Li₃H⁹⁺ as a rhombus, lowest π state: a lower bound from the local energy of a combination of Slater functions

An electron moves around these fixed nuclei, with positions (x, y, z) in bohr:
  1: charge 1 at (2.07, 0, 0)
  2: charge 3 at (−1.07, 0, 0)
  3: charge 3 at (0.5, 0.9, 0)
  4: charge 3 at (0.5, −0.9, 0)
E is the lowest level that is odd in z. In atomic units, without the constant repulsion between the nuclei, H = −∇²/2 + V, where V is the sum over the nuclei of −(charge)/(distance from the nucleus). The lowest such state is χ = z times a positive function, as it has no nodes beyond those that its symmetry forces. Since ∇²χ = 0, ∇²(χf) = χΔf, where Δf = ∇²f + 2∇χ·∇f/χ.
A variational calculation with many Gaussians gives E ≈ −5.0432 (computed). The task is to prove a lower bound without a basis set.

Terms that are alike share a coefficient, and are written as sums:
  Σ is over all the nuclei
  Σ_A is over nucleus 1
  Σ_K is over the pairs (1, 3) and (1, 4), 1.8 apart
  Σ_L is over the pairs (2, 3) and (2, 4), 1.8 apart
  Σ_M is over the pair (3, 4), 1.8 apart
  Σ_T is over the triple (1, 3, 4)
  Σ_U is over the triple (2, 3, 4)
Inside a sum, a, b and d are the electron's distances from the first, second and third nucleus. So |∇a| = 1 and Δa = 4/a, and c = ∇a·∇b is the cosine of the angle between the directions to the two nuclei. Also r² = x² + y² + z².

For a positive function P, which may have cusps but no kink across a surface, the local energy of φ = χP is
  W = Hφ/φ = V − ΔP/(2P).
For any state ψ of this symmetry, integration by parts gives ⟨ψ|H − W|ψ⟩ = ∫|∇ψ − ψ∇φ/φ|²/2 ≥ 0, so E ≥ inf W (Barta's inequality). If P is a linear combination of fixed functions, W ≥ a given bound is one linear constraint on the coefficients for each point, so the best bound comes from linear programs, and needs no integrals. Only a few constraints are active. Adding a multiple of f to P changes W at the rate ((V − W)f − Δf/2)/P. The sum of these rates, weighted by the active constraints' Lagrange multipliers, is the rate at which the best bound starts to change, so it gives the coefficient's sign. The exception is an f that outgrows P far away, as a negative coefficient would then make P negative. Limits are for ε → 0⁺. Where W diverges, the constraint is that its leading coefficient is not negative, and the rates are those of that coefficient. The rates use the printed coefficients. Multipliers and optimized values are only computed. The multipliers add up to 1, apart from those where W diverges, and negligible ones are left out. “Proved” means that P > 0 and W ≥ the bound were verified for all configurations by interval arithmetic on boxes, with 1/r as a coordinate far away, and with each pole bounded through its coefficient. Proved bounds are rounded down, and the gaps and their percentages come from the bounds and E as printed.

Far away, W tends to −k²/2 if P falls off as exp(−kr), so the bound can only approach E if k ≤ √(−2E) ≈ 3.18. Start with equal orbitals on all the nuclei, P = Σ(exp(−2.7a)). At a nucleus, W has a pole with coefficient 5.4/P minus the charge. For one nucleus of each kind:
  nucleus 1: P ≈ 1.015, coefficient 4.320
  nucleus 2: P ≈ 1.015, coefficient 2.320
  nucleus 3: P ≈ 1.023, coefficient 2.279
No pole is negative, and E ≥ −7.7 is proved, which leaves a gap of 2.7 to the computed E. W is lowest at (0, 0, 0), 1.0 from nuclei 3 and 4, which is constraint (1).

Each new term comes from a scan of simple ones, with exponents and constants sized from the variational calculation. Every candidate in turn is added, with all the coefficients roughly optimized, and is set aside if that fails or makes them very large. One of the rest is picked by how close its bound comes to the computed E, with a penalty for a long formula. The other candidates shown are sampled afterwards, favouring those that gain, but leaving out any that beat it or nearly tie. Pairs of the candidates shown are tried too, though some may be skipped. A pair is kept only if it looks clearly better than those tried that include the term picked and have no tiny coefficient. The search also tries dropping a term that it added earlier. These tries are reported only when they are adopted.

Round 1. About 120 candidates are tried for a term βf, including these:
  f = Σ_T(abd exp(−0.9a − 0.9b − 0.9d)). It outgrows P far away, so β ≥ 0.
  f = Σ_M(exp(−1.35a − 1.35b)), Δf = Σ_M((−5.4/a − 5.4/b + 3.645(1 + c)) exp(−1.35a − 1.35b)).
  f = Σ_L(exp(−2.7a − 1.35b)), Δf = Σ_L((−10.8/a − 5.4/b + 1.8225(5 + 4c)) exp(−2.7a − 1.35b)).
  f = Σ_U(exp(−0.9a − 0.9b − 0.9d)).
With all the coefficients optimized again:
  f | rate at (1) | best β | bound
  Σ_T(abd exp(−0.9a − 0.9b − 0.9d)) | −0.10 | no gain (meaning under about 1% of what is left to gain)
  Σ_M(exp(−1.35a − 1.35b)) | 0.98 | 4.9 | −6.70
  Σ_L(exp(−2.7a − 1.35b)) | 0.51 | 3.2 | −7.23
  Σ_U(exp(−0.9a − 0.9b − 0.9d)) | 1.2 | 21 | −5.89
Keep Σ_U(exp(−0.9a − 0.9b − 0.9d)), so that P = Σ(exp(−2.7a)) + β Σ_U(exp(−0.9a − 0.9b − 0.9d)).
With β = 20, E ≥ −5.9 is proved, which leaves a gap of 0.86.
At the optimum, the active constraint is:
  (1) (1.17, 0.36, 0), 0.86 from nucleus 3: multiplier 1

Round 2. About 120 candidates are tried for a term γf, including these:
  f = Σ_M(exp(−2.7a − 1.35b) + exp(−1.35a − 2.7b)), Δf = Σ_M((−10.8/a − 5.4/b + 1.8225(5 + 4c)) exp(−2.7a − 1.35b) + (−5.4/a − 10.8/b + 1.8225(5 + 4c)) exp(−1.35a − 2.7b)).
  f = Σ_A(exp(−4a)), Δf = Σ_A((16 − 16/a) exp(−4a)).
  f = Σ_U(abd exp(−0.9a − 0.9b − 0.9d)). It outgrows P far away, so γ ≥ 0.
  f = Σ_L(a exp(−2.7b)), Δf = Σ_L((4/a − 10.8a/b + 7.29a − 5.4c) exp(−2.7b)). It outgrows P far away, so γ ≥ 0.
  f = x exp(−2.7√(3 + r²))/(3 + r²), Δf = (−18.9x/((3 + r²)√(3 + r²)) − 14x/(3 + r²)² + 7.29r²x/(3 + r²)² + 13.5r²x/((3 + r²)²√(3 + r²)) + 8r²x/(3 + r²)³) exp(−2.7√(3 + r²)).
  f = Σ_T(exp(−0.9a − 0.9b − 0.9d)).
  f = x² exp(−4√(3 + r²)), Δf = (2 + 16r²x²/(3 + r²) + 4r²x²/((3 + r²)√(3 + r²)) − 36x²/√(3 + r²)) exp(−4√(3 + r²)).
With all the coefficients optimized again:
  f | rate at (1) | best γ | bound
  Σ_M(exp(−2.7a − 1.35b) + exp(−1.35a − 2.7b)) | 0.074 | 5.4 | −5.67
  Σ_A(exp(−4a)) | −0.071 | −0.62 | −5.85
  Σ_U(abd exp(−0.9a − 0.9b − 0.9d)) | −0.097 | no gain
  Σ_L(a exp(−2.7b)) | 0.27 | 0.24 | −5.86
  x exp(−2.7√(3 + r²))/(3 + r²) | 0.0022 | 120 | −5.64
  Σ_T(exp(−0.9a − 0.9b − 0.9d)) | 0.30 | 3.9 | −5.30
  x² exp(−4√(3 + r²)) | 0.0015 | 400 | −5.43
Keep Σ_T(exp(−0.9a − 0.9b − 0.9d)), so that P = Σ(exp(−2.7a)) + β Σ_U(exp(−0.9a − 0.9b − 0.9d)) + γ Σ_T(exp(−0.9a − 0.9b − 0.9d)).
With γ = 4 and β = 17, E ≥ −5.31 is proved, which leaves a gap of 0.27.
At the optimum, the active constraints are:
  (1) (−0.4, 1.2, 0), 0.95 from nucleus 3: multiplier 0.54
  (2) (0.74, 0.65, 0.72), 0.80 from nucleus 3: multiplier 0.46

Round 3. So far k = 2.7. Try other values in P = Σ(exp(−ka)) + β Σ_U(exp(−ka/3 − kb/3 − kd/3)) + γ Σ_T(exp(−ka/3 − kb/3 − kd/3)), with k/3 rounded up to two digits, optimizing the coefficients for each:
  k = 2.2: −5.964
  k = 2.5: −5.394
  k = 2.7: −5.300
  k = 2.9: −5.430
  k = 3.1: −5.959
So k stays at 2.7.

Round 4. About 120 candidates are tried for a term δf, including these:
  f = Σ_L((a + b) exp(−1.35a − 1.35b)), Δf = Σ_L((4/a − 5.4(a + b)/a + 4/b − 5.4(a + b)/b − 5.4(1 + c) + 3.645(1 + c)(a + b)) exp(−1.35a − 1.35b)). It outgrows P far away, so δ ≥ 0.
  f = Σ_K(exp(−2.7b)/(3 + a)), Δf = Σ_K((−10.8/(b(3 + a)) + 7.29/(3 + a) − 4/(a(3 + a)²) + 5.4c/(3 + a)² + 2/(3 + a)³) exp(−2.7b)).
  f = Σ_K(exp(−2.7b)/(1 + a)), Δf = Σ_K((−10.8/(b(1 + a)) + 7.29/(1 + a) − 4/(a(1 + a)²) + 5.4c/(1 + a)² + 2/(1 + a)³) exp(−2.7b)).
  f = y² exp(−4√(1 + r²)), Δf = (2 + 16r²y²/(1 + r²) + 4r²y²/((1 + r²)√(1 + r²)) − 36y²/√(1 + r²)) exp(−4√(1 + r²)).
With all the coefficients optimized again:
  f | rates at (1), (2) | weighted sum | best δ | bound
  Σ_L((a + b) exp(−1.35a − 1.35b)) | 0.20, −0.085 | 0.069 | 0.13 | −5.295
  Σ_K(exp(−2.7b)/(3 + a)) | −0.0046, 0.040 | 0.016 | 4.4 | −5.271
  Σ_K(exp(−2.7b)/(1 + a)) | −0.019, 0.077 | 0.025 | 2.0 | −5.284
  y² exp(−4√(1 + r²)) | 0.018, 0.0019 | 0.011 | 14 | −5.236
Keep y² exp(−4√(1 + r²)), so that P = Σ(exp(−2.7a)) + β Σ_U(exp(−0.9a − 0.9b − 0.9d)) + γ Σ_T(exp(−0.9a − 0.9b − 0.9d)) + δy² exp(−4√(1 + r²)).
With δ = 15, γ = 7 and β = 16, E ≥ −5.237 is proved, which leaves a gap of 0.19.
At the optimum, the active constraints are:
  (1) (0.6, 0.7, 0.7), 0.73 from nucleus 3: multiplier 0.67
  (2) (0.4, 0, 0.9), 1.3 from nuclei 3 and 4: multiplier 0.33

Round 5. About 120 candidates are tried for a term ηf, including these:
  f = Σ_K(exp(−2.16a − 0.54b)), Δf = Σ_K((−8.64/a − 2.16/b + 0.2916(17 + 8c)) exp(−2.16a − 0.54b)).
  f = Σ_L((a + b)² exp(−1.35a − 1.35b)), Δf = Σ_L((8(a + b)/a − 5.4(a + b)²/a + 8(a + b)/b − 5.4(a + b)²/b + 4(1 + c) − 10.8(1 + c)(a + b) + 3.645(1 + c)(a + b)²) exp(−1.35a − 1.35b)). It outgrows P far away, so η ≥ 0.
  f = Σ_L(exp(−1.35a − 2.7b)), Δf = Σ_L((−5.4/a − 10.8/b + 1.8225(5 + 4c)) exp(−1.35a − 2.7b)).
  f = Σ_M(exp(−1.35a − 1.35b)/(a + b)), Δf = Σ_M((−5.4/(a(a + b)) − 5.4/(b(a + b)) + 3.645(1 + c)/(a + b) − 4/(a(a + b)²) − 4/(b(a + b)²) + 5.4(1 + c)/(a + b)² + 4(1 + c)/(a + b)³) exp(−1.35a − 1.35b)).
  f = r² exp(−2.7√(3 + r²)), Δf = (10 + 7.29r⁴/(3 + r²) + 2.7r⁴/((3 + r²)√(3 + r²)) − 24.3r²/√(3 + r²)) exp(−2.7√(3 + r²)). It outgrows P far away, so η ≥ 0.
With all the coefficients optimized again:
  f | rates at (1), (2) | weighted sum | best η | bound
  Σ_K(exp(−2.16a − 0.54b)) | −0.069, −0.048 | −0.062 | −1.0 | −5.178
  Σ_L((a + b)² exp(−1.35a − 1.35b)) | −0.41, −0.11 | −0.31 | no gain
  Σ_L(exp(−1.35a − 2.7b)) | −0.0018, −0.018 | −0.0071 | −0.92 | −5.229
  Σ_M(exp(−1.35a − 1.35b)/(a + b)) | 0.0093, 0.012 | 0.010 | 1.2 | −5.233
  r² exp(−2.7√(3 + r²)) | −0.015, −0.015 | −0.015 | no gain
Keep Σ_K(exp(−2.16a − 0.54b)), so that P = Σ(exp(−2.7a)) + β Σ_U(exp(−0.9a − 0.9b − 0.9d)) + γ Σ_T(exp(−0.9a − 0.9b − 0.9d)) + δy² exp(−4√(1 + r²)) + η Σ_K(exp(−2.16a − 0.54b)).
With η = −1, δ = 12, γ = 5.4 and β = 16, E ≥ −5.182 is proved, which leaves a gap of 0.14.

In all, P = Σ(exp(−2.7a)) + 16 Σ_U(exp(−0.9a − 0.9b − 0.9d)) + 5.4 Σ_T(exp(−0.9a − 0.9b − 0.9d)) + 12y² exp(−4√(1 + r²)) − Σ_K(exp(−2.16a − 0.54b))
gives E ≥ −5.182. The gap is 2.8% of the binding energy, −E.